A quantum dot of 15 unit cubes in three layers

Layer 1:
A · · ·
B C D ·
E F G H
I J K L

Layer 2:
· · · ·
· M N ·
· · · ·
· · · ·

Layer 3:
· · · ·
· O · ·
· · · ·
· · · ·

Layers are stacked along z, with x to the right and y up the page. Bound the lowest eigenvalue λ of the continuum −∇² in the union of A to O, with ψ = 0 on its surface. Then bound the probabilities of some well-occupied cubes.

Bounds, including those on probabilities, are rounded outwards (lower ones down, upper ones up). Gaps and the probabilities' ranges come from the printed bounds.

Enlarging the dot lowers λ, so the enclosing 4×4×3 box gives λ ≥ π²(1/16 + 1/16 + 1/9) ≥ 2.330. The ball of the same volume 15, with a radius just under 1.5300, lies lower too (Faber–Krahn), so λ ≥ π²/1.5300² ≥ 4.216. Along a wall-to-wall chord of length ℓ, the kinetic energy is at least π²/ℓ² per unit probability. Summed over the axis-parallel chords through a point, 1/ℓ² is 1/9 + 1/9 + 1/9 = 1/3 in C; 1/9 + 1/9 + 1/4 = 17/36 in D; 1/16 + 1/16 + 1 = 9/8 in E and I; 1/16 + 1/9 + 1 = 169/144 in B, F, G, J and K; 1/16 + 1/4 + 1 = 21/16 in H and L; 1/9 + 1/4 + 1 = 49/36 in M; and no less in A, N and O. So λ ≥ π²/3 ≥ 3.289.

A plane section, which costs at least its own lowest level (certified separately), can replace two of the chords. Each cube then pays for its section and for the chord normal to it.

normal | sections and their lower bounds | a cheapest cube | λ ≥
x | CFJMO 9.18; DGKN 9.35; ABEI 10.48; HL 12.33 | F: 9.18 + π²/16 | 9.79
y | BCDMNO 4.47; EFGH, IJKL 10.48; A 19.73 | B: 4.47 + π²/16 | 5.08
z | ABCDEFGHIJKL 1.93; MN 12.33; O 19.73 | C: 1.93 + π²/9 | 3.02

The inscribed 3×3×1 box BCDEFGIJK gives λ ≤ 11π²/9 ≤ 12.07. A better trial state mixes the normalized ground states of two boxes, each extended by zero: u₁ on BCDEFGIJK (3×3×1, level 12.07) and u₂ on CDMN (2×1×2, level 14.81). Where they overlap, (∫uᵢuⱼ, ∫∇uᵢ·∇uⱼ) is (0.174, 0.812) for u₁u₂. These are rounded to the safe side, and ψ = 5u₁ + 2u₂ has ∫ψ² ≥ 32.48 and ∫|∇ψ|² ≤ 377.23, so λ ≤ 11.62.

Hersch's method gives each shared face its own number p, and adds p∫ψ² over that face to the energy on one side and −p∫ψ² on the other, which changes nothing in total. Each cube then separates into intervals with these Robin coefficients at their ends (∞ at walls), and λ is at least the lowest cube's level. The table gives each interval's two coefficients and its ground state, with rounded constants and coordinates measured within the cube, and adds up the exact levels, each rounded down.

cube | x ends: ground state | y | z | level ≥
A | (∞, ∞): sin(πx) | (−3.1, ∞): sinh(3.09(1−y)) | (∞, ∞): sin(πz) | 9.86 − 9.54 + 9.86 = 10.18
B | (∞, −1.4): sinh(1.14x) | (0.2, 3.1): sin(1.32(1−y) + 0.40) | (∞, ∞): sin(πz) | −1.31 + 1.73 + 9.86 = 10.28
C | (1.4, 0.3): cos(1.14x − 0.89) | (0.9, ∞): sin(1.99(1−y)) | (∞, 1.7): sin(2.22z) | 1.30 + 3.97 + 4.94 = 10.21
D | (−0.3, ∞): sin(1.35(1−x)) | (0.7, ∞): sin(1.92(1−y)) | (∞, 1.4): sin(2.15z) | 1.82 + 3.68 + 4.61 = 10.11
E | (∞, −1): x | (1.2, −0.2): sin(0.751y + 0.56) | (∞, ∞): sin(πz) | 0.56 + 9.86 = 10.42
F | (1, 0.3): cos(1.04x − 0.76) | (1.1, −0.9): sinh(0.862y + 1.1) | (∞, ∞): sin(πz) | 1.08 − 0.75 + 9.86 = 10.19
G | (−0.3, 2): sin(0.831(1−x) + 0.39) | (1, −0.7): sinh(0.604y + 0.70) | (∞, ∞): sin(πz) | 0.68 − 0.37 + 9.86 = 10.17
H | (−2, ∞): sinh(1.92(1−x)) | (1.1, ∞): sin(2.06(1−y)) | (∞, ∞): sin(πz) | −3.67 + 4.24 + 9.86 = 10.43
I | (∞, −0.6): sin(1.05x) | (∞, −1.2): sinh(0.790y) | (∞, ∞): sin(πz) | 1.10 − 0.63 + 9.86 = 10.33
J | (0.6, 0.2): cos(0.848x − 0.62) | (∞, −1.1): sinh(0.553y) | (∞, ∞): sin(πz) | 0.71 − 0.31 + 9.86 = 10.26
K | (−0.2, 0.8): cos(0.604x + 0.32) | (∞, −1): y | (∞, ∞): sin(πz) | 0.36 + 9.86 = 10.22
L | (−0.8, ∞): sin(0.759(1−x)) | (∞, −1.1): sinh(0.553y) | (∞, ∞): sin(πz) | 0.57 − 0.31 + 9.86 = 10.12
M | (∞, 0.4): sin(1.79x) | (∞, ∞): sin(πy) | (−1.7, 3.1): sinh(1.66(1−z) + 0.60) | 3.20 + 9.86 − 2.77 = 10.29
N | (−0.4, ∞): sin(1.26(1−x)) | (∞, ∞): sin(πy) | (−1.4, ∞): sinh(1.14(1−z)) | 1.59 + 9.86 − 1.31 = 10.14
O | (∞, ∞): sin(πx) | (∞, ∞): sin(πy) | (−3.1, ∞): sinh(3.09(1−z)) | 9.86 + 9.86 − 9.54 = 10.18

Hence λ ≥ 10.11, set by D, which beats the planes' 9.79. Subdividing tightens this. Each row below uses the optimal p on its grid for the lower bound, and Rayleigh–Ritz with piecewise triquadratic functions for the upper one. Graded parts grow as 1:3:5 from both ends.

parts per side | numbers p | functions | lower | upper | gap/upper | time
1 | 20 | 41 | 10.22 | 11.17 | 8.5% | 10 ms
2 equal | 260 | 603 | 10.45 | 11.02 | 5.2% | 40 ms
4 equal | 2480 | 6167 | 10.68 | 10.94 | 2.4% | 0.6 s
4 graded | 2480 | 6167 | 10.74 | 10.93 | 1.7% | 0.5 s
6 graded | 8820 | 22451 | 10.821 | 10.908 | 0.80% | 3.4 s

Add a potential ±v where the ground state has probability P. As a trial state it gives λ(±v) ≤ λ ± vP, so with λ ≤ 10.908, Hersch's lower bounds on λ(+v) and λ(−v) confine P.

place | v | λ(+v) ≥ | λ(−v) ≥ | proved range of P | best trial state
C | 2 | 11.209 | 10.097 | 15.0% to 40.6% | 26.6%
F | 2 | 11.094 | 10.257 | 9.3% to 32.6% | 21.5%
D | 2 | 10.998 | 10.376 | 4.5% to 26.6% | 14.6%